Choosing moments to bound the energy of a C₉H₉ radical with one hexagon in the Hubbard model

The molecule is C₉H₉, with the SMILES [CH2]C(=C)c1ccccc1. Its nine carbons, numbered in that order, have one π orbital each, and the nine bonds are 1–2–3, 4–5–6–7–8–9, 2–4 and 4–9. The Hamiltonian is H = −t Σ hᵢⱼ + U Σ nᵢ↑nᵢ↓, where hᵢⱼ = Σσ (c†ᵢσ cⱼσ + h.c.) hops along a bond. Here t = 1 and U = 6, so energies are in units of t.

E₀ is the lowest energy of this finite lattice model with nine π electrons. Which of 11 families of constraints raise a lower bound on it most cheaply?

Bounds are rounded outwards (lower ones down, upper ones up), and in the table of candidates, shares between 1.5% and 2% are rounded down. Unless stated otherwise, gaps and percentages come from the printed numbers.

The Hückel levels are ±2.194, ±1.590, ±1, ±0.811 and 0, so nine free electrons leave an open shell, with one in the orbital at 0, at a total of −11.19. With the interaction, the best determinant found gives E₀ ≤ −2.9018, and a Lanczos vector of spin 1/2 over 15,876 determinants gives E₀ ≤ −3.7648. Their difference, 0.8630, serves as the correlation energy.

A ground state chosen with total Sᶻ = ½ makes the matrix ⟨A†B⟩ positive semidefinite for A, B in any list of operators, and has ⟨A†(Σnᵢ − 9)⟩ = ⟨A†(Sᶻ − ½)⟩ = 0, so the least ⟨H⟩ under these conditions is a lower bound. The first list has 1, cᵢσ, nᵢ, nᵢ↑nᵢ↓, cᵢ↑cᵢ↓, the spins Sᵢ and their adjoints. Averaging over particle–hole conjugation and the four permutations of the atoms that preserve H leaves 161 unknown moments, and the bound is −11.1900, which up to rounding is no better than dropping the interaction. No state has the optimal moments found. They make atom 2 empty, single and double with probabilities p₀ = 0.000, p₁ = 1.000 and p₂ = 0.000, for which Cauchy–Schwarz limits √(⟨h₁₂⟩² + ⟨h₂₃⟩² + ⟨h₂₄⟩²) to √(8p₁)(√p₀ + √p₂) = 0.00, yet they have √(1.323² + 1.323² + 0.700²) = 2.00.

At atom 2 the equations of motion are
  [c₂↑, H] = −c₁↑ − c₃↑ − c₄↑ + 6n₂↓c₂↑,
  [n₂↓c₂↑, H] = 6n₂↓c₂↑ − (n₂↓c₁↑ − S⁻₂c₁↓ + c†₁↓c₂↑c₂↓) − (n₂↓c₃↑ − S⁻₂c₃↓ + c†₃↓c₂↑c₂↓) − (n₂↓c₄↑ − S⁻₂c₄↓ + c†₄↓c₂↑c₂↓).
They suggest some of these 11 candidates, each taken together with adjoints, spin-rotated images and i ↔ j:
- Hubbard operators: nᵢ↓cᵢ↑ on the 9 atoms
- bond hops: c†ᵢσ cⱼσ′ on the 9 bonds
- bond pairs: cᵢσ cⱼσ′ on the 9 bonds
- spin-dressed electrons: Sᶻᵢcⱼ↑ + S⁻ᵢcⱼ↓ on the 9 bonds
- charge-dressed electrons: nᵢcⱼ↑ on the 9 bonds
- pair-dressed holes: c†ⱼ↓cᵢ↑cᵢ↓ on the 9 bonds
- exchange operators: Sᵢ·Sⱼ on the 9 bonds
- spin-dressed Hubbard operators: Sᶻᵢ(nⱼ↓ − ½)cⱼ↑ + S⁻ᵢ(nⱼ↑ − ½)cⱼ↓ on the 9 bonds
- distant pair dressings: c†ₖ↓cᵢ↑cᵢ↓ on the 11 pairs i, k two bonds apart
- three-site operators: the spin-½ parts of c†cc, one factor per atom, on the 11 connected triples
- four-site density matrices: ρ ⪰ 0 on the 14 connected sets of four

Each round tries every candidate left. The table gives the share of the remaining gap that it closes, and in brackets the moments that it adds. Of those that close at least 2% and a third of the round's largest share, the best per added moment is kept. A row ends when its family is kept, and too large means over 3500 moments. We stop after six rounds. Figures for sets whose bounds aren't printed use unrounded values.

candidate | round 1 | round 2 | round 3 | round 4 | round 5 | round 6
Hubbard operators | 89% (54)
bond hops | 86% (206) | 2% (196) | 15% (167) | 15% (167) | 11% (75)
bond pairs | 66% (88) | 0% (78) | <0.1% (71) | 0.1% (71) | 2% (35) | 4% (28)
spin-dressed electrons | 0% (140) | 53% (179)
charge-dressed electrons | 73% (129) | 18% (168) | 4% (248) | 4% (335) | 17% (526) | 13% (516)
pair-dressed holes | 58% (120) | 5% (164) | 1.7% (255) | 1.9% (342) | 7% (526) | 12% (526)
exchange operators | 0% (71) | 0% (71) | 0.2% (71) | 3% (64) | 0.1% (53) | 1% (62)
spin-dressed Hubbard operators | 0.2% (151) | 37% (179) | 24% (244)
distant pair dressings | 5% (152) | 1% (204) | 1.7% (343) | 3% (423) | 7% (733) | 7% (733)
three-site operators | 0% (836) | 10% (1010) | 42% (1342) | 50% (1678)
four-site density matrices | too large | too large | too large | too large | too large | too large

round | added | moments | largest block | seconds for the kept set | E₀ ≥ | gap/correlation energy
1 | Hubbard operators | 215 | 12 | 0.1 | −4.5860 | 95%
2 | spin-dressed electrons | 394 | 22 | 0.3 | −4.1484 | 44%
3 | spin-dressed Hubbard operators | 638 | 32 | 0.6 | −4.0550 | 34%
4 | three-site operators | 2316 | 65 | 18 | −3.9103 | 17%
5 | bond hops | 2391 | 65 | 23 | −3.8944 | 15%
6 | charge-dressed electrons | 2907 | 75 | 33 | −3.8782 | 13%

The spin-dressed electrons work together with the Hubbard operators: they raise the bound by under 0.001 in round 1, but by 0.4376 in round 2. Once the Hubbard operators are in, the gain from bond hops falls from 6.382 to 0.020. Leaving one family out of the final set multiplies its gap by 2.1 (Hubbard operators), 2.1 (spin-dressed electrons), 1.51 (spin-dressed Hubbard operators), 2.0 (three-site operators), 1.07 (bond hops) and 1.14 (charge-dressed electrons).

Here are some uncertified moments of the optima found, beside the symmetry-averaged trial state's. Spin correlations are left out where the energy needn't fix them yet.

moment | round 1 | round 2 | round 6 | trial state
⟨n₁↑n₁↓⟩ | 0.029 | 0.032 | 0.033 | 0.032
⟨n₂↑n₂↓⟩ | 0.083 | 0.076 | 0.076 | 0.074
⟨n₄↑n₄↓⟩ | 0.077 | 0.077 | 0.079 | 0.077
⟨n₅↑n₅↓⟩ | 0.058 | 0.061 | 0.064 | 0.064
⟨n₆↑n₆↓⟩ | 0.062 | 0.063 | 0.064 | 0.064
⟨n₇↑n₇↓⟩ | 0.061 | 0.062 | 0.064 | 0.063
⟨h₁₂⟩ | 0.856 | 0.799 | 0.794 | 0.799
⟨h₂₄⟩ | 0.740 | 0.638 | 0.564 | 0.490
⟨h₄₅⟩ | 0.828 | 0.812 | 0.809 | 0.792
⟨h₅₆⟩ | 0.905 | 0.870 | 0.845 | 0.830
⟨h₆₇⟩ | 0.893 | 0.855 | 0.831 | 0.818
⟨S₁·S₂⟩ | – | −0.415 | −0.395 | −0.403
⟨S₂·S₄⟩ | – | −0.279 | −0.187 | −0.139
⟨S₄·S₅⟩ | – | −0.402 | −0.367 | −0.353
⟨S₅·S₆⟩ | – | −0.449 | −0.407 | −0.392
⟨S₆·S₇⟩ | – | −0.442 | −0.399 | −0.384

With the multipliers checked in interval arithmetic, the families kept give −3.8782 ≤ E₀ ≤ −3.7648. For other values of U, here is the bracket with the first list and Hubbard operators, and the share of it that one more family closes. Families that would need 1800 moments or more in the original model are left out.

U | 1 | 2 | 4 | 8 | 16
E₀ ≤ | −9.222 | −7.570 | −5.178 | −2.921 | −1.516
E₀ ≥ | −9.312 | −7.876 | −5.871 | −3.721 | −2.056
bond hops | 0% | 1% | 3% | 2% | 1%
bond pairs | 0% | 0% | 0% | 0% | 0%
spin-dressed electrons | 60% | 61% | 55% | 54% | 57%
charge-dressed electrons | 35% | 29% | 21% | 16% | 12%
pair-dressed holes | 14% | 10% | 7% | 4% | 2%
exchange operators | 0% | 0% | 0% | 0% | 0%
spin-dressed Hubbard operators | 17% | 20% | 27% | 48% | 59%
distant pair dressings | 12% | 7% | 2% | 1% | 0.1%
three-site operators | 15% | 15% | 12% | 7% | 2%